Bounds on the magnetization curve of the spin-1 Heisenberg antiferromagnet on a bond-depleted checkerboard lattice, J = (1, 1/3, 3/4)

Spins 1 sit on an infinite checkerboard lattice with 1/6 of its bonds removed. Its 2D cell has eight sites (A1 to A8), and A7(−1,−1) is A7 shifted by (−1,−1) cells. Each cell's 20 bonds form three symmetry classes:
class 1, J₁ = 1: A1–A2, A1–A3, A2–A6, A3–A6, A4–A7(−1,−1), A4–A8, A5–A7, A5–A8(1,1) (making squares)
class 2, J₂ = 1/3: A1–A4, A2–A7(0,−1), A3–A8(0,1), A5–A6 (making dimers)
class 3, J₃ = 3/4: A1–A8, A1–A8(0,1), A2–A4, A2–A4(1,0), A3–A5, A3–A5(−1,0), A6–A7, A6–A7(0,−1) (making chains)
H = Σ J Sᵢ·Sⱼ − h Σ Sᶻᵢ counts each bond once, with ħ = 1. Bound the ground-state energy per site e at every h ≥ 0, and the field h* at which all spins become polarized.

Decimal bounds and ranges are rounded outwards (lower ends down, upper ends up). Gaps and the trial energy's size come from the rounded bounds.

Let c₁, c₂, c₃ be the mean of ⟨S·S⟩ over each class, and m that of ⟨Sᶻ⟩. Then e = c₁ + (1/6)c₂ + (3/4)c₃ − hm. A piece with total spin T has Tᶻ ≤ T, so any rising line under its levels, plotted against T, is an operator inequality in Tᶻ. Averaged over the piece's symmetry copies, it holds for these means in any state. S₁, S₂, … are a piece's spins as listed, and a sum of spins shares its letter with its quantum number.

The bond A1–A2 has levels −2, −1, 1 at T = 0, 1, 2, so c₁ ≥ max[−2, 2m − 2, 4m − 3].
The bond A1–A4 likewise gives c₂ ≥ max[−2, 2m − 2, 4m − 3].
The bond A1–A8 likewise gives c₃ ≥ max[−2, 2m − 2, 4m − 3].
(a) On the square {A1, A4, A2, A8} (opposite corners first), K = S₁+S₂, L = S₃+S₄ and T = K+L give K·L = (1/2)T(T+1) − (1/2)L(L+1) − (1/2)K(K+1). Its lowest level for each T is −6, −5, −3, 0, 4 at T = 0, 1, 2, 3, 4, and Tᶻ averages to 4m. So
  2c₁ + 2c₃ ≥ max[−6, 4m − 6, 8m − 7, 12m − 9, 16m − 12].
(b) On the triangle {A1, A4, A8}, T = S₁+S₂+S₃ gives S₁·S₂ + S₁·S₃ + S₂·S₃ = (1/2)T(T+1) − 3. Its lowest level for each T is −3, −2, 0, 3 at T = 0, 1, 2, 3, and Tᶻ averages to 3m. So
  c₁ + c₂ + c₃ ≥ max[−3, 3m − 3, 6m − 4, 9m − 6].
(c) On the 5-site piece {A1, A2, A8, A3, A8(0,1)}, K = S₄+S₅, L = S₂+S₃+K and T = S₁+L give 2S₁·L + S₄·S₅ = T(T+1) − L(L+1) + (1/2)K(K+1) − 4. Its lowest level for each T is −6, −8, −9, −9, −1, 9 at T = 0, 1, 2, 3, 4, 5, and Tᶻ averages to 5m. So
  4c₁ + c₂ + 4c₃ ≥ max[−9, 40m − 33, 50m − 41].
(d) The square {A1, A6, A2, A3} (opposite corners first) has the levels of (a), and Tᶻ averages to 4m. So
  4c₁ ≥ max[−6, 4m − 6, 8m − 7, 12m − 9, 16m − 12].

Minimizing e under these, with c₁ ≤ 1, c₂ ≤ 1, c₃ ≤ 1 and |m| ≤ 1, gives a broken line:
h | optimal c₁, c₂, c₃ | optimal m | e ≥
0 to 1/4 | −3/2, 1, −1 | 0 | −25/12
1/4 to 5/6 | −5/4, 1, −5/4 | 1/4 | −97/48 − (1/4)h
5/6 to 10/3 | −23/20, 1/5, −23/20 | 3/10 | −95/48 − (3/10)h
10/3 to 23/6 | −13/12, 1/6, −13/12 | 1/3 | −269/144 − (1/3)h
23/6 to 21/4 | −3/4, 1/2, −3/4 | 1/2 | −59/48 − (1/2)h
21/4 to 23/4 | −1/4, 1/2, −1/4 | 2/3 | −17/48 − (2/3)h
23/4 to 43/6 | 0, 3/4, 0 | 3/4 | 1/8 − (3/4)h
above 43/6 | 1, 1, 1 | 1 | 23/12 − h
As e is concave in h, and its slope is at least −1, only the corners need proof, each by a positive combination of the inequalities. For example:
  h = 0: e = (1/48)(−c₂) + (3/16)(4c₁ + c₂ + 4c₃) + (1/4)c₁ ≥ −1/48 − 27/16 − 3/8 = −25/12
  h = 23/6: e = (7/12)(c₁ + c₃ − 4m) + (1/6)(c₁ + c₂ + c₃ − 6m) + (1/4)(c₁ − 2m) ≥ −49/24 − 2/3 − 7/16 = −151/48
  h = 43/6: e = (5/6)(c₁ − 4m) + (7/12)(c₃ − 4m) + (1/6)(c₁ + c₂ + c₃ − 9m) ≥ −5/2 − 7/4 − 1 = −21/4

Trial states give upper bounds. In the cone state the spins have azimuth 0° at A1, 180° at A2, 180° at A3, 0° at A4, 0° at A5, 0° at A6, 180° at A7, 180° at A8 in every cell, and one polar angle θ. So e ≤ −(19/12) sin²θ + (23/12) cos²θ − h cos θ, which is least at cos θ = (1/7)h, up to 1.
State 1 has A1, A4, A5 and A6 down and the rest up: c₁ = −1, c₂ = 1, c₃ = −1 and m = 0, so e ≤ −19/12.
State 2 has all spins up: c₁ = 1, c₂ = 1, c₃ = 1 and m = 1, so e ≤ 23/12 − h.

The pieces are added one at a time below. Gaps are relative to 1.583, the size of the trial energy at h = 0. The last column is what the inequalities allow once e is at most the trial energy, before that is rounded.
h | e ≥ from bonds | with (a) | with (b) | with (c) | with (d) | e ≤ | gap | m over its saturated value
0 | −3.834 | −3.084 | −2.750 | −2.209 | −2.084 | −1.583 (state 1) | 32% | ≤ 0.41
2 | −3.834 | −3.084 | −2.750 | −2.642 | −2.580 | −1.869 (cone) | 45% | ≤ 0.62
4 | −3.917 | −3.542 | −3.292 | −3.292 | −3.230 | −2.726 (cone) | 32% | 0.17 to 0.80
6 | −4.917 | −4.542 | −4.375 | −4.375 | −4.375 | −4.154 (cone) | 14% | 0.46 to 0.94

Above h = 43/6 the lower bound equals the polarized state's energy, so h* ≤ 43/6. The cone is lower than that state up to h = 7. So 7.000 ≤ h* ≤ 7.167.